Raising a 2-RDM bound without knowing the answer: 6 electrons in 6 orbitals of the molecule [CH3][Ca][CH3]

The molecule C₂H₆Ca (SMILES [CH3][Ca][CH3], with its heavy atoms numbered from the left). Bond lengths in Å: Ca–C3 2.32; C3–H7 1.10; C3–H8 1.09. We keep 6 electrons in 6 delocalized RHF/def2-SVP orbitals, named by their main parts, and freeze the other 32. Filled in the mean field: 1 = σ(C3–H8) + σ(C3–H7) + σ(Ca–C3), 2 = σ(C3–H8) − σ(C3–H7), 3 = σ(Ca–C3). Empty: 4 = p(Ca), 5 = σ*(C3–H7) − σ*(C3–H8), 6 = σ*(C3–H7) + σ*(C3–H8).

H = Σ h_pq E_pq + ½ Σ (pq|rs)(E_pq E_rs − δ_qr E_ps), where E_pq = a_p†a_q + b_p†b_q, and a and b annihilate up and down electrons. Our bounds are for this finite model, defined by these rounded integrals, with h_pq = h_qp, (pq|rs) = (qp|rs) = (rs|pq) and all others zero. Repulsion integrals under 15 were replaced by their mean field. All energies are in millihartree.
h11 = −2995, h22 = −2666, h33 = −2421, h44 = −969, h55 = −2019, h66 = −1978, h13 = 20, h14 = 175, h16 = −328, h24 = 52, h25 = 270, h34 = 118, h36 = 85, h46 = 192
(11|11) = 567, (11|22) = 510, (11|33) = 439, (11|44) = 199, (11|55) = 506, (11|66) = 539, (22|22) = 507, (22|33) = 411, (22|44) = 191, (22|55) = 505, (22|66) = 499, (33|33) = 486, (33|44) = 216, (33|55) = 442, (33|66) = 415, (44|44) = 221, (44|55) = 194, (44|66) = 191, (55|55) = 548, (55|66) = 507, (66|66) = 565
(12|12) = 139, (13|13) = 62, (15|15) = 50, (16|16) = 95, (23|23) = 23, (25|25) = 108, (26|26) = 67, (35|35) = 33, (36|36) = 32, (56|56) = 97
(11|13) = −26, (11|14) = −42, (11|16) = 76, (11|24) = −18, (11|25) = −29, (11|34) = −24, (11|36) = −18, (11|46) = −44, (22|13) = −26, (22|14) = −33, (22|16) = 29, (22|24) = −17, (22|25) = −29, (22|34) = −22, (22|46) = −36, (33|13) = 37, (33|14) = −33, (33|16) = 68, (33|25) = −81, (33|34) = −26, (33|36) = −32, (33|46) = −26, (44|13) = 20, (44|16) = 15, (44|25) = −18, (55|12) = −16, (55|14) = −36, (55|16) = 40, (55|24) = −17, (55|25) = −56, (55|26) = 15, (55|34) = −31, (55|36) = −20, (55|46) = −38, (66|12) = 21, (66|13) = −47, (66|14) = −39, (66|16) = 64, (66|24) = −18, (66|34) = −23, (66|36) = −27, (66|46) = −42
(12|15) = 22, (12|23) = −19, (12|26) = −57, (12|35) = −47, (12|45) = 15, (12|56) = −101, (13|25) = −36, (14|16) = −20, (14|25) = 17, (15|23) = −22, (15|26) = −46, (15|56) = −35, (16|25) = −68, (16|36) = −35, (23|26) = 16, (23|56) = 25, (25|36) = 33, (26|35) = 25, (26|56) = 60, (35|56) = 33

We want a good lower bound on the energy E of the lowest singlet, and will compare with a trial state only at the end. The variational 2-RDM (two-electron reduced density matrix) lower bound, or bootstrap, is a semidefinite program. Its unknowns are the one- and two-body moments (expectation values), and it minimizes ⟨H⟩ under conditions that the true state meets. The moments that it finds, the minimizer, need not be those of any state. They can be taken real, and averaged over spin rotations. We start with the sum rules ⟨N⟩ = 6, ⟨E_pq N⟩ = 6⟨E_pq⟩ and ⟨S²⟩ = 0, and with ⟨O†O⟩ ≥ 0 for every O that removes two electrons (the P condition), adds two (Q) or moves one (G). At each step we try further conditions, going on to larger ones, up to a limit, if none gains much. We shortlist them by their results, and from that list keep the cheapest that gains at least nine tenths as much as the best.

For orbital 1, say, α1 = a1†a1, β1 = b1†b1, α1′ = 1 − α1, n1 = E11, m1 = 2 − n1, S1 is its spin, and z1, s1 and d1 project on zero, single and double occupation. Numbers are computed in floating point unless they are called proved. Proved bounds are rounded outwards. Unproved energies and gains can be off by 1 in their last digit, as we round them so that they add up. Working uses the printed numbers, an expectation value given without working uses the unrounded moments, and a 0 may be a small number rounded.

Step 1. P, Q and G give −9644.597. We show a few of the moments, rounded, in units of 10⁻⁵.
moment | meaning | minimizer
n5 | electrons in orbital 5 | 1984
m2 | holes in orbital 2 | 1960
n6 | electrons in orbital 6 | 1686
m2n5 | holes in orbital 2 times electrons in orbital 5 | 2937
m1n6 | holes in orbital 1 times electrons in orbital 6 | 2022
m2n6 | holes in orbital 2 times electrons in orbital 6 | 1489
S5·S6 | spin correlation of orbital 5 and orbital 6 | −415
S1·S2 | spin correlation of orbital 1 and orbital 2 | −307
S2·S3 | spin correlation of orbital 2 and σ(Ca–C3) | −117
E52² | a pair from orbital 2 to orbital 5 | −13885
E61² | a pair from orbital 1 to orbital 6 | −10243
E61E52 | electrons from orbital 1 to orbital 6 and from orbital 2 to orbital 5 | 8154

Erdahl's T1 condition is ⟨O†O + OO†⟩ ≥ 0 for any sum O of products of three annihilators. The three-body terms cancel. T2 is like T1, but for products of a creator followed by two annihilators. The negative eigenvalues of the whole T1 matrix, over spin orbitals, add up to −4883 in those units, with most weight on products of the orbitals 126 (11%), 345 (7%), 255 (5%) and 236 (4%). Those of T2 add up to −24052, led by 5†16 (3%), 5†26 (3%), 1†35 (3%) and 2†16 (2%).

To find the numbered tests, we scan thousands of simple inequalities at the minimizer, and pick a few that it breaks, favouring short ones with a large estimated gain.

(1) This tests the amplitude for moving two electrons from orbitals 1 and 5 to orbitals 2 and 6 with the T2 operators u = b6†b1a6, v = b5†b2a6 and w = b5†b3a5, writing (u,v) for ⟨u†v + vu†⟩.
(u,u) = ⟨β1α6β6′ + β1′α6′β6⟩ = ⟨½ n6 − d6 − ⅔ S1·S6⟩ = ½(1686) − 585 − ⅔(−21) = 272
(v,v) = ⟨β2β5′α6 + β2′β5α6′⟩ = ⟨½ n6 + ¼ m2n5 − ¼ m2n6 − ¼ n5n6 − ⅓ S2·S5 − ⅓ S2·S6 + ⅓ S5·S6⟩ = ½(1686) + ¼(2937) − ¼(1489) − ¼(1133) − ⅓(−80) − ⅓(45) + ⅓(−415) ≈ 795
(w,w) = ⟨β3α5β5′ + β3′α5′β5⟩ = ⟨½ n5 − d5 − ⅔ S3·S5⟩ = ½(1984) − 673 − ⅔(−24) = 335
(u,v) = ⟨−b2†b6†b5b1⟩ = ⟨−⅙ E21E65 + ⅙ E61E25⟩ = −⅙(1832) + ⅙(−1222) = −509
(u,w) = 0
(v,w) = ⟨a6†b2†b3a5⟩ = ⟨⅓ E23E65 + ⅙ E63E25⟩ = ⅓(−1048) + ⅙(518) = −263
For O = 4u + 3v + 2w, (O,O) = 16(272) + 9(795) + 4(335) + 24(−509) + 16(0) + 12(−263) = −2525, which is impossible.

(2) The spin of orbital 5 can couple to orbital 6 only while that holds one electron, and S5·S6 is −¾ in a singlet and ¼ in a triplet. So S5·S6 ≥ −¾ s6.
⟨¾ s6 + S5·S6⟩ = ¾(517) + (−415) = −27.25, which is impossible.

(3) This tests the amplitude for moving two electrons from orbitals 1 and 5 to orbitals 2 and 6 with the T1 operators u = b1a2a6, v = a1b1a5 and w = b1a3a5.
(u,u) = ⟨β1α2α6 + β1′α2′α6′⟩ = ⟨½ n6 + ¼ m1m2 − ¼ m1n6 − ¼ m2n6 − ⅓ S1·S2 − ⅓ S1·S6 + ⅓ S2·S6⟩ = ½(1686) + ¼(794) − ¼(2022) − ¼(1489) − ⅓(−307) − ⅓(−21) + ⅓(45) ≈ 288
(v,v) = ⟨α1β1α5 + α1′β1′α5′⟩ = ⟨½ n5 + z1 − ½ m1n5⟩ = ½(1984) + 443 − ½(1057) = 906.5
(w,w) = ⟨β1α3α5 + β1′α3′α5′⟩ = ⟨½ n5 + ¼ m1m3 − ¼ m1n5 − ¼ m3n5 − ⅓ S1·S3 − ⅓ S1·S5 + ⅓ S3·S5⟩ = ½(1984) + ¼(562) − ¼(1057) − ¼(901) − ⅓(−22) − ⅓(61) + ⅓(−24) = 622
(u,v) = ⟨−a2†a6†a5a1⟩ = ⟨−⅙ E21E65 + ⅙ E61E25⟩ = −⅙(1832) + ⅙(−1222) = −509
(u,w) = ⟨a2†a6†a5a3⟩ = ⟨⅙ E23E65 − ⅙ E63E25⟩ = ⅙(−1048) − ⅙(518) = −261
(v,w) = ⟨a3†a1β1′ − a3†a1α5⟩ = ⟨½ E31m1 − ⅙ E31n5 + ⅙ E51E35⟩ = ½(133) − ⅙(200) + ⅙(−75) ≈ 20.7
For O = 5u + 3v + 2w, (O,O) = 25(288) + 9(906.5) + 4(622) + 30(−509) + 20(−261) + 12(20.7) ≈ −2395, which is impossible.

T2′ extends T2 by letting each of its two squares add its own single annihilators, on any of the same orbitals, to O. Braces limit O to some orbitals. Three sets in braces give the orbitals for each of O's three factors. Doublet or quartet limits O to that spin. We can ask that a few orbitals have a positive reduced density matrix, with only the electron numbers and spins that the other orbitals can complete. Its higher moments are new unknowns, shared with any other condition on those orbitals.
A condition's cost is its number of Lagrange multipliers: one for an equation or inequality, and r(r + 1)/2 for each spin block with r rows, which makes 2034 for P, Q and G. Its least eigenvalue is that of its matrix at the current minimizer, in the moments' units, with a row for each distinct product of operators. Its gain is the rise in the bound when we add it and solve again. A density matrix has a row for each allowed state. Higher moments are chosen to make the least eigenvalue as large as possible, even where kept conditions share them.
To search for good orbitals for a type of condition, we estimate the gains of many choices, solve with up to three of the most promising, and list the best. Other candidates may just take the orbitals of a numbered test. In all we solve with 20 conditions, and list 10.
condition | cost | least eigenvalue | gain
(3) alone | 1 | – | 0.202
(2) alone | 1 | – | 0.010
(1) with any coefficients | 6 | −87 | 0.260
density matrix of {5,6} | 15 | −4.5 | 0.010
T1 on {1,3,4} | 37 | −38 | 0.032
T1 on {6}{1,2,3}{1,2,3} | 51 | −131 | 0.231
T1 on {1}{5,6}{1,2,3} | 65 | −97 | 0.358
T2′ on {5,6} | 81 | −18 | 0.010
density matrix of {1,3,6} | 105 | −12 | 0.155
doublet T1 on {5,6}{1,2,3}{1,2,3} | 171 | −145 | 0.872
We keep doublet T1 on {5,6}{1,2,3}{1,2,3}, and the bound rises to −9643.725.

Step 2. The unit is now 10⁻⁴. From here on we mostly pick moments that have changed a lot, or that a test below depends on.
moment | meaning | last minimizer | minimizer
m1 | holes in orbital 1 | 137 | 125
n4 | electrons in p(Ca) | 35 | 32
m2n4 | holes in orbital 2 times electrons in p(Ca) | 24 | 47
S1·S4 | spin correlation of orbital 1 and p(Ca) | −7 | −2
E61E52 | electrons from orbital 1 to orbital 6 and from orbital 2 to orbital 5 | 815 | 861

The negative eigenvalues of T1 add up to −430, led by 156 (9%), 234 (8%), 256 (5%) and 134 (5%). Those of T2 add up to −2048, led by 2†16 (4%), 5†14 (3%), 5†34 (3%) and 6†24 (3%).

(4) This tests the amplitude for moving an electron from orbital 1 to σ(Ca–C3) with the T2 operators u = b6†a3a4, v = b6†a1a4 and w = b6†a3a6.
(u,u) = ⟨α3α4β6′ + α3′α4′β6⟩ = ⟨½ n4 − ¼ m3n4 + ¼ m3n6 − ¼ n4n6 + ⅓ S3·S4 + ⅓ S3·S6 + ⅓ S4·S6⟩ = ½(32) − ¼(37) + ¼(82) − ¼(42) + ⅓(−9) + ⅓(−1) + ⅓(−5) = 11.75
(v,v) = ⟨α1α4β6′ + α1′α4′β6⟩ = ⟨½ n4 − ¼ m1n4 + ¼ m1n6 − ¼ n4n6 + ⅓ S1·S4 + ⅓ S1·S6 + ⅓ S4·S6⟩ = ½(32) − ¼(54) + ¼(184) − ¼(42) + ⅓(−2) + ⅓(−6) + ⅓(−5) ≈ 34
(w,w) = ⟨α3α6β6′ + α3′α6′β6⟩ = ⟨½ n6 − d6 + ⅔ S3·S6⟩ = ½(170) − 53 + ⅔(−1) ≈ 31
(u,v) = ⟨a3†a1α4 − a3†a1β6⟩ = ⟨⅙ E31n4 − ⅓ E31n6 − ⅙ E41E34 − ⅙ E61E36⟩ = ⅙(−2) − ⅓(90) − ⅙(0) − ⅙(−50) = −22
(u,w) = ⟨a6†a4 − a6†a4α3′ − a6†a4β6⟩ = ⟨½ E64 − ½ E64n6 − ⅙ E64m3 − ⅙ E63E34⟩ = ½(−22) − ½(−3) − ⅙(13) − ⅙(7) ≈ −12.8
(v,w) = ⟨a3†a6†a4a1⟩ = ⟨⅙ E31E64 − ⅙ E61E34⟩ = ⅙(18) − ⅙(−4) ≈ 3.7
For O = 4u + 2v + w, (O,O) = 16(11.75) + 4(34) + 31 + 16(−22) + 8(−12.8) + 4(3.7) ≈ −85, which is impossible.

(5) This tests the amplitude for moving a pair from orbital 5 to orbital 6 with the T1 operators u = b1a5a6, v = a2a5b5 and w = a2a6b6.
(u,u) = ⟨β1α5α6 + β1′α5′α6′⟩ = ⟨½ m1 − ¼ m1n5 − ¼ m1n6 + ¼ n5n6 − ⅓ S1·S5 − ⅓ S1·S6 + ⅓ S5·S6⟩ = ½(125) − ¼(104) − ¼(184) + ¼(98) − ⅓(9) − ⅓(−6) + ⅓(−44) ≈ −0.7, which is already impossible
(v,v) = ⟨α2α5β5 + α2′α5′β5′⟩ = ⟨½ m2 + d5 − ½ m2n5⟩ = ½(202) + 64 − ½(295) = 17.5
(w,w) = ⟨α2α6β6 + α2′α6′β6′⟩ = ⟨½ m2 + d6 − ½ m2n6⟩ = ½(202) + 53 − ½(151) = 78.5
(u,v) = ⟨−a6†b1†b5a2⟩ = ⟨−⅙ E12E65 − ⅓ E62E15⟩ = −⅙(69) − ⅓(−26) ≈ −2.8
(u,w) = ⟨a2†b6†b1a5⟩ = ⟨⅙ E21E65 + ⅓ E61E25⟩ = ⅙(175) + ⅓(−116) = −9.5
(v,w) = ⟨a6†b6†b5a5⟩ = ⟨½ E65²⟩ = ½(82) = 41
For O = 3u − 3v + 2w, (O,O) = 9(−0.7) + 9(17.5) + 4(78.5) − 18(−2.8) + 12(−9.5) − 12(41) ≈ −90, which is impossible.

We solve with 17 conditions, and list 10.
condition | cost | least eigenvalue | gain
(4) alone | 1 | – | 0.034
(4) with any coefficients | 6 | −4.2 | 0.038
T1 on {1,2}{5,6}{5,6} | 39 | −6.3 | 0.117
T1 on {1}{5,6}{1,2,3} | 65 | 0.06 | 0.000
T2′ on {1,2} | 81 | 3.2 | 0.000
density matrix of {1,3,6} | 105 | −0.58 | 0.049
T1 on {1,2,5,6} | 220 | −7.1 | 0.155
T1 on {1,3,5,6} | 220 | −8.6 | 0.163
doublet T1 on {1,2}{1,5,6}{1,3,5,6} | 351 | −12 | 0.481
T1 on {1,2}{1,5,6}{3,5,6} | 370 | −12 | 0.446
The last addition has cut the gain of T1 on {1}{5,6}{1,2,3} from 0.358 to 0.000. We keep doublet T1 on {1,2}{1,5,6}{1,3,5,6}, and the bound rises to −9643.244.

Step 3.
moment | meaning | last minimizer | minimizer
n4 | electrons in p(Ca) | 32 | 19
n5 | electrons in orbital 5 | 192 | 187
m2m3 | holes in orbital 2 times holes in σ(Ca–C3) | 49 | 42
S3·S4 | spin correlation of σ(Ca–C3) and p(Ca) | −9 | −1
E62² | a pair from orbital 2 to orbital 6 | −784 | −823

The negative eigenvalues of T1 add up to −208, led by 356 (9%), 124 (7%), 146 (6%) and 156 (5%). Those of T2 add up to −1012, led by 2†16 (4%), 5†14 (3%), 1†35 (3%) and 6†24 (3%).

(6) This tests the amplitude for moving two electrons from orbitals 2 and 5 to orbitals 1 and 6 with the T1 operators u = a2a3a5, v = a1a3a6 and w = a1a2a5.
(u,u) = ⟨α2α3α5 + α2′α3′α5′⟩ = ⟨½ n5 + ¼ m2m3 − ¼ m2n5 − ¼ m3n5 + ⅓ S2·S3 + ⅓ S2·S5 + ⅓ S3·S5⟩ = 9
(v,v) = ⟨α1α3α6 + α1′α3′α6′⟩ = ⟨½ n6 + ¼ m1m3 − ¼ m1n6 − ¼ m3n6 + ⅓ S1·S3 + ⅓ S1·S6 + ⅓ S3·S6⟩ = 28
(w,w) = ⟨α1α2α5 + α1′α2′α5′⟩ = ⟨½ n5 + ¼ m1m2 − ¼ m1n5 − ¼ m2n5 + ⅓ S1·S2 + ⅓ S1·S5 + ⅓ S2·S5⟩ = 8
(u,v) = ⟨a1†a6†a5a2⟩ = ⟨⅙ E12E65 − ⅙ E62E15⟩ = 17
(u,w) = ⟨a3†a1α2′ − a3†a1α5⟩ = ⟨⅙ E31m2 − ⅙ E31n5 + ⅙ E32E21 + ⅙ E51E35⟩ = −3
(v,w) = ⟨a3†a6†a5a2⟩ = ⟨⅙ E32E65 − ⅙ E62E35⟩ = −9
For O = 3u − 2v − w, (O,O) = 9(9) + 4(28) + 8 − 12(17) − 6(−3) + 4(−9) = −21, which is impossible.

We solve with 16 conditions, and list 6.
condition | cost | least eigenvalue | gain
(6) with any coefficients | 6 | −1.4 | 0.036
T2′ on {1,2} | 81 | 6.1 | 0.000
density matrix of {1,3,6} | 105 | −0.59 | 0.075
doublet T1 on {2,5}{1,3,6}{1,3,6} | 171 | −6.0 | 0.200
T1 on {1,3,4,6} | 220 | −3.5 | 0.041
T1 on {1,2,5}{1,2,3,5}{2,3,5,6} | 685 | −6.2 | 0.360
The last addition has raised the gain of the density matrix of {1,3,6} from 0.049 to 0.075. We keep T1 on {1,2,5}{1,2,3,5}{2,3,5,6}, and the bound rises to −9642.884.

Step 4.
moment | meaning | last minimizer | minimizer
m3n5 | holes in σ(Ca–C3) times electrons in orbital 5 | 67 | 49
n4n5 | electrons in p(Ca) times electrons in orbital 5 | 28 | 16
n5n6 | electrons in orbital 5 times electrons in orbital 6 | 97 | 86
S5·S6 | spin correlation of orbital 5 and orbital 6 | −43 | −46
E61² | a pair from orbital 1 to orbital 6 | −911 | −923

The negative eigenvalues of T1 add up to −121, led by 156 (9%), 145 (7%), 345 (6%) and 234 (6%). Those of T2 add up to −567, led by 2†16 (4%), 3†16 (3%), 1†35 (2%) and 2†15 (2%).

(7) This tests the amplitude for moving an electron from p(Ca) to orbital 6 with the T1 operators u = a1a5a6, v = a1a4a5 and w = a3a5a6.
(u,u) = ⟨α1α5α6 + α1′α5′α6′⟩ = ⟨½ m1 − ¼ m1n5 − ¼ m1n6 + ¼ n5n6 + ⅓ S1·S5 + ⅓ S1·S6 + ⅓ S5·S6⟩ = 3
(v,v) = ⟨α1α4α5 + α1′α4′α5′⟩ = ⟨½ m1 − ¼ m1n4 − ¼ m1n5 + ¼ n4n5 + ⅓ S1·S4 + ⅓ S1·S5 + ⅓ S4·S5⟩ = 38
(w,w) = ⟨α3α5α6 + α3′α5′α6′⟩ = ⟨½ m3 − ¼ m3n5 − ¼ m3n6 + ¼ n5n6 + ⅓ S3·S5 + ⅓ S3·S6 + ⅓ S5·S6⟩ = 3
(u,v) = ⟨a6†a4α1′ − a6†a4α5⟩ = ⟨⅙ E64m1 − ⅙ E64n5 + ⅙ E61E14 + ⅙ E54E65⟩ = −13
(u,w) = ⟨−a3†a1 + a3†a1α5 + a3†a1α6⟩ = ⟨−½ E31 + ⅙ E31n5 + ⅙ E31n6 − ⅙ E51E35 − ⅙ E61E36⟩ = 2
(v,w) = ⟨−a3†a6†a4a1⟩ = ⟨−⅙ E31E64 + ⅙ E61E34⟩ = −1
For O = 4u + v − w, (O,O) = 16(3) + 38 + 3 + 8(−13) − 8(2) − 2(−1) = −29, which is impossible.

We solve with 17 conditions, and list 9.
condition | cost | least eigenvalue | gain
(7) with any coefficients | 6 | −2.0 | 0.021
doublet T1 on {2,5}{1,3,6}{1,3,6} | 171 | −0.56 | 0.008
T2′ on {1,3,6} | 606 | −2.7 | 0.011
doublet T1 on {5,6}{1,3,5,6}{1,2,4,5,6} | 820 | −3.4 | 0.110
density matrix of {1,3,4,6} | 860 | −0.20 | 0.142
T1 on {1,3,4,5,6} | 875 | −2.9 | 0.065
T1 on {1,2,3}{2,5,6}{2,4,5,6} | 981 | −4.3 | 0.146
quartet T2 on {1,2,3,4,5,6}†{1,4,5,6}{3,4,5,6} | 1830 | −3.6 | 0.209
T1 on {1,3,6}{1,2,3,5,6}{2,3,4,5,6} | 1960 | −5.0 | 0.367
We keep T1 on {1,3,6}{1,2,3,5,6}{2,3,4,5,6}, and the bound rises to −9642.517.

Step 5.
moment | meaning | last minimizer | minimizer
n4 | electrons in p(Ca) | 17 | 11
m1m3 | holes in orbital 1 times holes in σ(Ca–C3) | 25 | 13
S3·S4 | spin correlation of σ(Ca–C3) and p(Ca) | −4 | −1
E52² | a pair from orbital 2 to orbital 5 | −1341 | −1347
E62² | a pair from orbital 2 to orbital 6 | −778 | −787

The negative eigenvalues of T1 add up to −15, led by 124 (13%), 256 (10%), 255 (9%) and 225 (6%). Those of T2 add up to −187, led by 2†16 (5%), 2†15 (4%), 5†25 (3%) and 2†25 (3%).

We solve with 13 conditions, and list 9.
condition | cost | least eigenvalue | gain
T1 on {1,2,3,5,6} | 875 | −0.74 | 0.027
density matrices of {1,4,5,6} and {2,4,5,6} | 1720 | −0.05 | 0.091
quartet T2 on {1,2,3,4,5,6}†{1,4,5,6}{3,4,5,6} | 1830 | −1.3 | 0.057
doublet T1 | 2485 | −1.6 | 0.132
all of T1 | 2695 | −1.6 | 0.132
T2′ on {1,4,5,6} | 2928 | −0.94 | 0.019
quartet T2 | 4095 | −1.8 | 0.180
T2′ on {1,2,3,5,6}†{2,5,6}{1,2,3,5,6} | 7705 | −2.6 | 0.079
T2′ on {1,2,3,5,6} | 10455 | −3.7 | 0.201
We keep T2′ on {1,2,3,5,6}, and the bound rises to −9642.316.

We stop here, as the conditions' gains have become small next to their total so far.

How much is still missing? The bound has risen by 2.281, while the sum of T2's negative eigenvalues, in units of 10⁻⁴, has gone from −2405 to −53. But that sum can't see what T2 itself misses, so a small one doesn't mean a small gap. To know, we need an upper bound.
A configuration lists the number of electrons in each orbital. The upper bound comes from a trial state, here the lowest singlet eigenvector, at −9642.115. Its main configurations, with their weights rounded down, are 222000 98.2%, 112011 0.47%, 202020 0.44%, 022002 0.20%, 211011 0.16%, 202002 0.15%. So the gap was 2.482 and is now 0.201, with 92% of it closed.

These five additions cost 13622. Leaving out each addition in turn would lose 0.000, 0.000, 0.000, 0.036 and 0.201. So T1 on {1,2,5}{1,2,3,5}{2,3,5,6}, for one, could now be dropped. For comparison, P, Q and G would leave 0.270 with all of T1 at a cost of 2695, or 0.014 with all of T2′ at a cost of 30201.

For the conditions that we kept, the Lagrange multipliers write H as a constant plus terms with nonnegative expectation values (a sum-of-squares certificate, too long to print). Rounding them and the trial state, checking in exact arithmetic and rounding the result outwards proves −9642.317 ≤ E ≤ −9642.115.
Evaluating the certificate in the trial state shows where the remaining gap is, rounded so as to add up: 0.010 in P, 0.007 in Q, 0.075 in G, 0.029 in T1 on {1,3,6}{1,2,3,5,6}{2,3,4,5,6} and 0.080 in T2′ on {1,2,3,5,6}. The other conditions have under 0.001 each.